A ladder of bounds on the lowest ¹Σ⁺, ³Σ⁺ and ³Π levels of BeH₂⁴⁺ (line with spacings R and 2R, R = 1.25 bohr)

Two electrons move in the continuum around fixed nuclei: H(1), Be and H(2) lie on a line in that order, with spacings R and 2R, where R = 1.25. In atomic units Ĥ = h₁ + h₂ + 1/r₁₂, with h = −∇²/2 − 1/r_H(1) − 4/r_Be − 1/r_H(2). Energies omit the nuclear repulsion, 4/1.25 + 4/2.5 + 1/3.75 ≈ 5.067. The point group is C∞v, of whose rotations about the z axis only multiples of 45° are used to sort the states. In each of the sectors ¹Σ⁺ (totally symmetric), ³Σ⁺ and ³Π (transforming like x), the levels are E₀ ≤ E₁ ≤ …, with each multiplet counted once. Enclose E₀.

Bounds are rounded outwards (lower ones and ρ down, upper ones up). Percentage gaps come from the printed numbers.

The simplest bound unites the centres. With the hydrogen-like g_A = −∇²/2 − 6/r_A, h = (1/6)g_H(1) + (2/3)g_Be + (1/6)g_H(2), so dropping the repulsion and filling each g's shells gives at least −36 for singlets (1s²) and −22.5 for triplets (1s 2s). The states of h below −1.48 are counted by the eigenvalues above 1 of its Birman–Schwinger kernel. Expanding that in 1518 Sturmians, with a bound on the rest, shows that eigenvalue number 15 is at most 0.941, so there are only 14: 6×σ + 3×π + δ. Gaussian orbitals |i⟩ approximate those, and 7×σ + 3×π + δ more, marked °, allow for correlation. Bounds on their residuals prove h ≥ Σ eᵢ|i⟩⟨i| − 1.48(1 − P), where P projects on all 29. These are the main ones used below, with their radius about the centre of charge, their mean inverse distance from each kind of centre (which shows where they sit) and their e:

orbital | √⟨r²⟩ | ⟨1/r_H(1)⟩ | ⟨1/r_Be⟩ | ⟨1/r_H(2)⟩ | e
1σ | 0.485 | 0.81 | 4.00 | 0.40 | −9.204
2σ | 1.44 | 1.46 | 1.06 | 0.31 | −3.563
1π | 1.29 | 0.68 | 1.06 | 0.37 | −3.032
3σ | 1.47 | 0.48 | 1.00 | 0.59 | −3.020
4σ | 2.3 | 0.43 | 0.56 | 1.02 | −2.133
5σ | 2.4 | 0.72 | 0.66 | 0.40 | −1.798
2π | 2.2 | 0.53 | 0.55 | 0.42 | −1.771
3π | 2.8 | 0.43 | 0.54 | 0.31 | −1.571
4π° | 2.3 | 0.65 | 0.77 | 0.34 | −0.685

¹Σ⁺ has 13·14/2 (σ⊗σ) + 6·7/2 (π⊗π) + 2·3/2 (δ⊗δ) = 115 configurations. ³Σ⁺ has 13·12/2 (σ⊗σ) + 6·5/2 (π⊗π) + 2·1/2 (δ⊗δ) = 94 configurations. ³Π has 13·6 (σ⊗π) + 6·2 (π⊗δ) = 90 configurations. Without repulsion a configuration has its bare energy, the sum of its e. A state with an electron outside P is only known to lie above −9.204 − 1.48 = −10.684, a ceiling on every bound from these orbitals. Bazley's projection restores part of the repulsion: by Cauchy–Schwarz, 1/r₁₂ is at least the operator that is (Q r₁₂ Q)⁻¹ on a set Q of configurations and 0 elsewhere, so that replacement lowers every level.

Alone in Q, a configuration is lifted by 1/⟨r₁₂⟩, which is less than its true ⟨1/r₁₂⟩, while the others stay at their bare energies. The lowest few are:

sector | configuration | bare | ⟨r₁₂⟩ | bare + 1/⟨r₁₂⟩ | ⟨1/r₁₂⟩
¹Σ⁺ | (1σ)² | −9.204 − 9.204 = −18.408 | 0.5474 | −16.58 | 2.50
¹Σ⁺ | 1σ 2σ | −9.204 − 3.563 = −12.767 | 1.232 | −11.96 | 1.07
¹Σ⁺ | 1σ 3σ | −9.204 − 3.020 = −12.224 | 1.481 | −11.55 | 0.951
¹Σ⁺ | 1σ 4σ | −9.204 − 2.133 = −11.337 | 2.288 | −10.90 | 0.552
³Σ⁺ | 1σ 2σ | −9.204 − 3.563 = −12.767 | 1.297 | −12.00 | 0.906
³Σ⁺ | 1σ 3σ | −9.204 − 3.020 = −12.224 | 1.513 | −11.56 | 0.788
³Σ⁺ | 1σ 4σ | −9.204 − 2.133 = −11.337 | 2.294 | −10.90 | 0.520
³Σ⁺ | 1σ 5σ | −9.204 − 1.798 = −11.002 | 2.151 | −10.54 | 0.610
³Π | 1σ 1π | −9.204 − 3.032 = −12.236 | 1.264 | −11.44 | 0.951
³Π | 1σ 2π | −9.204 − 1.771 = −10.975 | 2.141 | −10.51 | 0.542
³Π | 1σ 3π | −9.204 − 1.571 = −10.775 | 2.630 | −10.39 | 0.499
³Π | 1σ 4π° | −9.204 − 0.685 = −9.889 | 2.010 | −9.39 | 0.725

With Q made of all configurations of the lowest orbitals (23 s in all), each sector's first two levels are bounded as follows:

orbitals | size of Q in ¹Σ⁺ | E₀ ≥ | E₁ ≥ | size of Q in ³Σ⁺ | E₀ ≥ | E₁ ≥ | size of Q in ³Π | E₀ ≥ | E₁ ≥
1 | 1 | −16.582 | −12.767 | 0 | −12.767 | −12.224 | 0 | −12.236 | −10.975
2 | 3 | −16.561 | −12.224 | 1 | −12.224 | −11.996 | 0 | −12.236 | −10.975
4 | 4 | −16.556 | −12.224 | 1 | −12.224 | −11.996 | 2 | −11.444 | −10.975
5 | 7 | −16.522 | −11.937 | 3 | −11.992 | −11.559 | 3 | −11.440 | −10.975
7 | 16 | −16.513 | −11.918 | 10 | −11.977 | −11.545 | 5 | −11.439 | −10.975
14 | 28 | −16.498 | −11.902 | 18 | −11.966 | −11.536 | 21 | −11.412 | ceiling
20 | 66 | −16.443 | −11.859 | 51 | −11.939 | −11.515 | 44 | −11.389 | ceiling
29 | 115 | −16.217 | −11.811 | 94 | −11.913 | −11.498 | 90 | −11.356 | ceiling

For a normalized ψ of K symmetrized correlated Gaussians, λ = ⟨Ĥ⟩ is an upper bound and r = (Ĥ − λ)ψ is the residual. If λ < ρ ≤ E₁, then (Ĥ − E₀)(Ĥ − ρ) ≥ 0, which gives Temple's E₀ ≥ λ − ‖r‖²/(ρ − λ). Even with half its kinetic energy, h is certified to stay above −18.5. So with T the electrons' kinetic energy and any s > 0, Ĥ + c ≥ (T + s)/2 for c = 37 + s/2. Dividing the product by Ĥ + c discounts the residual's short wavelengths, and gives the weighted bound E₀ ≥ λ − μ(ρ + c)/(ρ − λ) for a certified μ ≥ 2⟨r|(T + s)⁻¹|r⟩. Both norms are rounded up far enough to cover the rounding of λ.

¹Σ⁺ has ρ = −11.811, s = 10 and c = 42:

K | λ | ‖r‖² | μ | Temple's bound | weighted bound | seconds
2 | −15.723 | 119 | 0.711 | −46.2 | −21.210 | 0.1
4 | −15.971 | 83.1 | 0.201 | −36.0 | −17.430 | 0.2
8 | −16.051 | 39.4 | 0.0271 | −25.35 | −16.244 | 0.5
16 | −16.0617 | 18.7 | 0.00421 | −20.47 | −16.0916 | 1
32 | −16.06331 | 8.39 | 0.000435 | −18.04 | −16.06640 | 2.3
64 | −16.063473 | 2.19 | 2.60×10⁻⁵ | −16.579 | −16.063658 | 5.8
128 | −16.0634822 | 1.32 | 2.55×10⁻⁶ | −16.374 | −16.0635004 | 16

In the last row ρ − λ = 4.2524822, so the weighted bound subtracts 2.55×10⁻⁶·30.189/4.2524822 ≤ 0.0000182.

³Σ⁺ has ρ = −11.498, s = 10 and c = 42:

K | λ | ‖r‖² | μ | Temple's bound | weighted bound | seconds
4 | −11.732 | 54.8 | 0.195 | −246.0 | −37.151 | 0.2
8 | −11.850 | 40.1 | 0.0841 | −125.8 | −19.138 | 0.4
16 | −11.893 | 20.9 | 0.0198 | −64.9 | −13.422 | 1.0
32 | −11.9034 | 9.75 | 0.00321 | −36.0 | −12.1450 | 2.2
64 | −11.9048 | 3.62 | 0.000346 | −20.81 | −11.9308 | 5.4
128 | −11.90500 | 1.53 | 2.78×10⁻⁵ | −15.67 | −11.90709 | 15
256 | −11.905013 | 1.02 | 4.32×10⁻⁶ | −14.42 | −11.905337 | 55

In the last row ρ − λ = 0.407013, so the weighted bound subtracts 4.32×10⁻⁶·30.502/0.407013 ≤ 0.000324.

³Π has ρ = −10.684, s = 10 and c = 42 (its Gaussians also reach ³Φ, which Bazley's bound puts above −10.684):

K | λ | ‖r‖² | μ | Temple's bound | weighted bound | seconds
4 | −11.258 | 51.8 | 0.152 | −101.6 | −19.551 | 0.4
8 | −11.329 | 28.5 | 0.0276 | −55.6 | −12.670 | 0.8
16 | −11.342 | 14.1 | 0.00593 | −32.8 | −11.625 | 1.7
32 | −11.3460 | 5.82 | 0.000712 | −20.14 | −11.3797 | 3.8
64 | −11.34641 | 2.60 | 0.000159 | −15.28 | −11.35393 | 8.9
128 | −11.34647 | 1.28 | 3.76×10⁻⁵ | −13.28 | −11.34825 | 25
256 | −11.346483 | 1.15 | 8.81×10⁻⁶ | −13.09 | −11.346900 | 86

In the last row ρ − λ = 0.662483, so the weighted bound subtracts 8.81×10⁻⁶·31.316/0.662483 ≤ 0.000417.

Here are the lower bounds together. In brackets is each one's gap to the best upper bound, relative to the ionization energy (the ion's ground energy, from a separate trial function, less this level's upper bound: −9.203 + 16.063 = 6.860 for ¹Σ⁺, −9.203 + 11.905 = 2.702 for ³Σ⁺, −9.203 + 11.346 = 2.143 for ³Π).

method | ¹Σ⁺ | ³Σ⁺ | ³Π
united centres | −36 (291%) | −22.5 (392%) | −22.5 (520%)
bare | −18.408 (34%) | −12.767 (32%) | −12.236 (42%)
Bazley, one configuration | −16.582 (7.6%) | −12.224 (12%) | −11.445 (4.6%)
Bazley, 29 orbitals | −16.217 (2.2%) | −11.913 (0.30%) | −11.356 (0.44%)
Temple | −16.374 (4.5%) | −14.42 (93%) | −13.09 (81%)
weighted | −16.0635004 (0.00027%) | −11.905337 (0.012%) | −11.346900 (0.019%)
E₀ ∈ | [−16.0635004, −16.0634822] | [−11.905337, −11.905013] | [−11.346900, −11.346483]

³Σ⁺ − ¹Σ⁺ is in [4.1581452, 4.1584874], and the first row whose bound on ³Σ⁺ proves that order is "bare". ³Π − ¹Σ⁺ is in [4.7165822, 4.7170174], and the first row whose bound on ³Π proves that order is "bare". Adding at least 5.066 for the centres puts ¹Σ⁺ above −10.998, at least 2.599 above separated ground-state Be²⁺ + H⁺ + H⁺ (at most −(4 − 5/16)² ≤ −13.597, by a screened 1s² trial function). Adding at least 5.066 for the centres puts ³Σ⁺ above −6.840, at least 1.660 above separated ground-state Be³⁺ + H + H⁺ (−8 − 1/2 = −8.5). The lowest triplet is ³Σ⁺, as the same methods give ³Π ≥ −11.346900 and at least −10.684 in every other sector. The last trial functions have these means, which are not bounds (Σ runs over the electrons, and equivalent centres are averaged):

state | kinetic energy | r₁₂ | 1/r₁₂ | Σ1/r_H(1) | Σ1/r_Be | Σ1/r_H(2)
¹Σ⁺ | 13.637 | 0.620 | 2.188 | 1.622 | 7.367 | 0.796
³Σ⁺ | 9.921 | 1.43 | 0.815 | 2.257 | 4.922 | 0.696
³Π | 9.489 | 1.47 | 0.822 | 1.445 | 4.862 | 0.764